Casimir bounds for Fe₄ as a sulfide-bridged cubane

Sites 1, 3, 4 are Fe³⁺ (s = 5/2); site 2 is Fe²⁺ (s = 2). H = Σ J Sᵢ·Sⱼ over 6 bonds (model values, cm⁻¹):
J = 200 on 1–2, 1–3, 1–4, 2–3, 2–4, 3–4
Bound E₀, the lowest of its 1080 energies, by splitting H into solvable pieces.

Bounds are rounded outwards (lower ones down, upper ones up). Gaps come from the printed bounds.

If H is a sum of pieces, E₀ is at least the sum of their lowest eigenvalues. S(A) sums the spins on the sites A, so S(A)² = Σ s(s+1) + 2Σ Sᵢ·Sⱼ. Two such spins of sizes a and b, coupled to c (written a ⊗ b → c), have S(A)·S(B) = [c(c+1) − a(a+1) − b(b+1)]/2. Images are under the 6 symmetries generated by (3 4) and (1 3).

Minimizing each bond, E₀ ≥ −3×200×2×(5/2 + 1) − 3×200×(5/2)×(5/2 + 1) = −9450. That would need S₁·S(2,3,4) = −7 − 2×8.75 = −24.5, below its minimum −20.

A star is a site with some of its neighbours. A linear program shares the couplings among stars:
  100 S₁·S(2,3,4) ≥ −100×(5/2)×(7 + 1) = −2000; likewise S₃·S(1,2,4) and S₄·S(1,2,3)
  100 S₂·S(1,3,4) ≥ −100×2×(15/2 + 1) = −1700
Pairs in several pieces get their full J: 2×100 = 200 on 1–2, 1–3 (and pairs equivalent by symmetry). So E₀ ≥ −3×2000 − 1700 = −7700. No weights do better: ⟨Sᵢ·Sⱼ⟩ = −17/3 on 1–2, 2–3, 2–4; −43/6 on 1–3, 1–4, 3–4 obeys all such inequalities at this energy. But it makes S(1,2,3,4)² = 32.25 + 2×(−3×17/3 − 3×43/6) = −44.75, below its minimum 0.75.

Adding triangles and tetrahedra:
  100 S(1,2,3,4)² ≥ 100×(1/2)×(3/2) = 75
Subtract the squares' s(s+1) terms, 300×8.75 + 100×6 = 3225. So E₀ ≥ 75 − 3225 = −3150.

Any state's mean energy bounds E₀ from above. A collinear state with 2, 3 down frustrates 1–4, 2–3 and gives −2×1250 − 2×1000 + 1000 + 1250 = −2250. In a coupled state Sᵢ acts as gᵢS(A) (projection theorem), with g = 1 at first. Joining A to B adds the energy K times the product S(A)·S(B), where K = Σ J gᵢgⱼ over the bonds between them:
  Align S(1,4) to 5: g = 1/2, inner bonds 200×6.25 = 1250.
  Align S(2,3) to 9/2: g = 4/9 for s = 2 and 5/9 for s = 5/2, inner bonds 200×5 = 1000.
  S(1,4) with S(2,3), 5 ⊗ 9/2 → 1/2: product (0.75 − 30 − 24.75)/2 = −27, K = 2×200×(4/9)×(1/2) + 2×200×(1/2)×(5/9) = 200, energy −5400.
So E₀ ≤ 1250 + 1000 − 5400 = −3150, with S = 1/2.

method | certified E₀ | relative gap to −3150.0
6 bonds | ≥ −9450.0 | 200%
+ 16 stars | ≥ −7700.0 | 144%
+ 5 triangles and tetrahedra | ≥ −3150.0 | 0
SDP, ⟨O†O⟩ ≥ 0 for O linear in the spins (2 moments, <0.1 s) | ≥ −3225.1 | 2.4%
SDP, O quadratic (8 moments, <0.1 s) | ≥ −3225.1 | 2.4%
collinear | ≤ −2250.0 | 29%
coupled | ≤ −3150.0 | 0

The bounds meet: E₀ = −3150 cm⁻¹ exactly, and the coupled state minimizes every piece of the last split at once.